Two proposed lower bounds for one electron and charges 3 and 3/2 at R = 1.1

In atomic units and in the continuum, h = −∇²/2 − 3/r₁ − 3/(2r₂), with the centres fixed 1.1 apart. E is its lowest level.
Test these claims.
(a) Each centre binds the electron by at most its own 1s energy, so E ≥ −9/2 − 9/8.
(b) The 1s orbital of the first centre is that atom's exact ground state, so perturbing it to first order gives E ≥ −9/2 − (3/2)·(1 − 4.3·e^(−6.6))/1.1.

Final and intermediate bounds are rounded outwards (lower ones down, upper ones up) unless marked otherwise, with their coefficients and those of P rounded in the safe direction. The gap comes from the printed bounds.

1. A bound that holds. Put ξ = (r₁ + r₂)/1.1, η = (r₂ − r₁)/1.1, x = (1 − η)/2 and ψ = (ξ + c)^σ·e^(βη − pξ)P(x), with σ = 4.95/(2p) − 1. Then hψ/ψ + 2p²/1.1² = (GP/P − f)/(2r₁r₂), where y = 1/(ξ + c),
f = σ[2pc + σ + 1 − 2(p(c² − 1) + cσ)y + (σ − 1)(c² − 1)y²] and GP = x(1 − x)(4(p² − β²)P + 4βP′ − P″) + (1 − 2x)((2β − 1.65)P − P′).
By Barta's inequality, P > 0 and GP ≥ P·max f prove that h is at least −2p²/R², with R the distance between the centres. P comes from the power series, and a polynomial is nonnegative on [0, 1] if its coefficients' running sums are.
At p = 1.91, σ = 4.95/3.82 − 1 ≈ 0.29581, and c = 0.9 gives f ≤ 1.401 + 0.058y + 0.040y² ≤ 1.443 for 0 < y ≤ 1/1.9.
With β = 1.2, P = 1 − 0.7x + 0.76x² + 0.08x³ + 0.4x⁴ + 0.33x⁵ has GP − 1.443P = 0.007 + 0.0175x + 0.00424x² + 0.115864x³ − 0.125232x⁴ + 12.137678x⁵ − 9.033268x⁶ − 2.914692x⁷, with running sums 0.007, 0.0245, 0.02874, 0.144604, 0.019372, 12.15705, 3.123782, 0.20909.
So E ≥ −2·1.91²/1.1² ≥ −6.030.

2. A trial state. Take e^(−1.77ξ)Y with Y = 1 + 1.2η + 1.3η² + 0.6η³. The volume element is (ξ² − η²)dξ dη. So for charges Z₁ and Z₂ and a decay rate w in ξ, ⟨h⟩ = 2⟨w²(ξ² − 1) + (1 − η²)Y′²/Y² − R(Z₁ + Z₂)ξ − R(Z₁ − Z₂)η⟩/(R²⟨ξ² − η²⟩), with separate averages over ξ and η. The weight e^(−3.54ξ) on ξ > 1 gives ⟨ξ⟩ = 227/177 and ⟨ξ²⟩ = 54029/31329. Also
Y² = 1 + 2.4η + 4.04η² + 4.32η³ + 3.13η⁴ + 1.56η⁵ + 0.36η⁶ and (1 − η²)Y′² = 1.44 + 6.24η + 9.64η² + 3.12η³ − 7.84η⁴ − 9.36η⁵ − 3.24η⁶.
The weight Y² has mean 31753/10500 on |η| < 1, and gives ⟨η⟩ = 19812/31753, ⟨η²⟩ = 17099/31753 and ⟨(1 − η²)Y′²/Y²⟩ = 27536/31753. So
⟨h⟩ ≈ 2(1.77²·0.7246 + 0.86719 − 4.95·1.2825 − 1.65·0.62394)/(1.1²(1.7246 − 0.53850)), and ⟨h⟩ ≤ −5.909.

3. The claims.
(a) comes to −5.625, and is false: the trial state lies at least 0.284 below it. Each 1s energy uses the whole kinetic energy, and h has it only once.
(b) comes to −5.856 (rounded down), and is false: the trial state lies at least 0.053 below it. E is concave in the second charge, so its tangent is an upper bound.

Result: −6.030 ≤ E ≤ −5.909. The gap is 2.0% of the trial state's total binding, 5.909.